A one-dimensional cluster A₂B₂ with contact forces

The real line holds two bosons A of mass 3 and two bosons B of mass 1. H = Σpᵢ²/2mᵢ + Σgᵢⱼδ(xᵢ − xⱼ) over six pairs (ħ = 1), where g(AA) = −3, g(AB) = −2 and g(BB) = 2. Is A₂B₂ stable, and where is the bottom E of its spectrum?

Decimal bounds, including those on the margin of stability, are rounded outwards (lower ones down, upper ones up). Percentages come from the printed bounds.

A pair of reduced mass μ has the cusp exp(−κ|x|), with κ = −μg: κ(AA) = 3 × 3/2 = 9/2, κ(AB) = 2 × 3/4 = 3/2 and κ(BB) = −2 × 1/2 = −1. So A₂ is bound at −½ × 9/2 × 3 = −27/4 and AB is bound at −½ × 3/2 × 2 = −3/2.

Hall–Post: the internal kinetic energy is the sum of the pairs' relative ones with weights (mᵢ + mⱼ)/8, and each weight divides that pair's energy. Dropping the BB repulsion leaves E ≥ −(27/4)/(3/4) − 4 × (3/2)/(1/2) = −21.

Barta: E is at least the least Hψ/ψ of any positive ψ. The product ψ of the six cusps cancels every δ, and decays in each gap at the rate a = Σκ of the pairs spanning it. With vᵢ = −∂ᵢ ln ψ/mᵢ, the four orderings up to reflection have
ordering | a | v | Hψ/ψ = −Σ½mv² | probability
AABB | 15/2, 6, 2 | −5/2, 1/2, 4, 2 | −75/8 − 3/8 − 8 − 2 = −79/4 | 130/491
ABAB | 15/2, 13/2, 2 | −5/2, 1, 3/2, 2 | −75/8 − 1/2 − 27/8 − 2 = −61/4 | 120/491
ABBA | 15/2, 13/2, 15/2 | −5/2, 1, −1, 5/2 | −75/8 − 1/2 − 1/2 − 75/8 = −79/4 | 16/491
BAAB | 2, 13/2, 2 | −2, −3/2, 3/2, 2 | −2 − 27/8 − 27/8 − 2 = −43/4 | 225/491
The least value, in AABB and ABBA, proves E ≥ −79/4 = −19.7500. The probabilities go as 1/Πa, halved for ABBA and BAAB with no separate mirror image, and averaging gives E ≤ −28529/1964 ≤ −14.5259.

The v need not be a gradient. Squaring ∂ᵢ + mᵢvᵢ proves E ≥ −max Σ½mv² whenever the separation speeds of two neighbours, before and after their exchange, add up to at least −2g: 6 for AA, 4 for AB and −4 for BB. The optimum rounds to this, with v reversed and negated in mirror images.
ordering | v | Σ½mv²
AABB | −2.28, 0.72, 3.36, 1.36 | 15.1448
ABAB | −2.41, 0.19, 1.55, 2.38 | 15.16615
ABBA | −2.17, 1, −1, 2.17 | 15.1267
BAAB | −2.9, −1.5, 1.5, 2.9 | 15.16
In AABB, for instance, AA has 2 × 3 = 6, AB has 2.64 + 1.36 = 4 with ABAB and BB has 2 × (−2) = −4. Hence E ≥ −15.16615.

For an upper bound, let the rate in a gap depend freely on the two groups that it separates: a = 7.3 for A–AB₂, 2.4 for B–A₂B, 5.6 for A₂–B₂ and 6.9 for AB–AB.
ordering | probability | v | Σ½mv² | contacts Σga
AABB | 0.3145 | −73/30, 17/30, 3.2, 2.4 | 17.36 | −21.9 − 11.2 + 4.8 = −28.3
ABAB | 0.2553 | −73/30, 0.4, 1.5, 2.4 | 15.22 | −14.6 − 13.8 − 4.8 = −33.2
ABBA | 0.0420 | −73/30, 0.4, −0.4, 73/30 | 17.92 | −14.6 + 13.8 − 14.6 = −15.4
BAAB | 0.3882 | −2.4, −1.5, 1.5, 2.4 | 12.51 | −4.8 − 20.7 − 4.8 = −30.3
The unrounded entries give E ≤ −14.8313, and sums of 3, 8 and 24 such functions, with identical particles told apart and then symmetrized, give −14.8935, −14.9396 and −14.9493 (0.89 s).

Against E ≤ −14.9493, relative gaps are 40% for Hall–Post, 32% for Barta and 1.4% for the unrounded v, whose bound is −15.1542 (8 ms). Dropping the BB repulsion lowers that to −17.379. Uncertified, the optimum's multipliers (and the trial state) give probability 0.318 (0.360) to BAAB, 0.381 (0.339) to AABB and 0.255 (0.261) to ABAB, the trial state's three likeliest orderings, while ⟨δ⟩ is 4.96 (4.94) for AA, 2.12 (2.12) for AB and 0.77 (0.95) for BB.

The same bound on the fragments gives thresholds of −12 for B + A₂B, −27/4 for A₂ + B₂, −3 for AB + AB and at least −2.3080 for A + AB₂. So A₂B₂ is stable, by at least 2.9493 and at most 3.1542, against B + A₂B.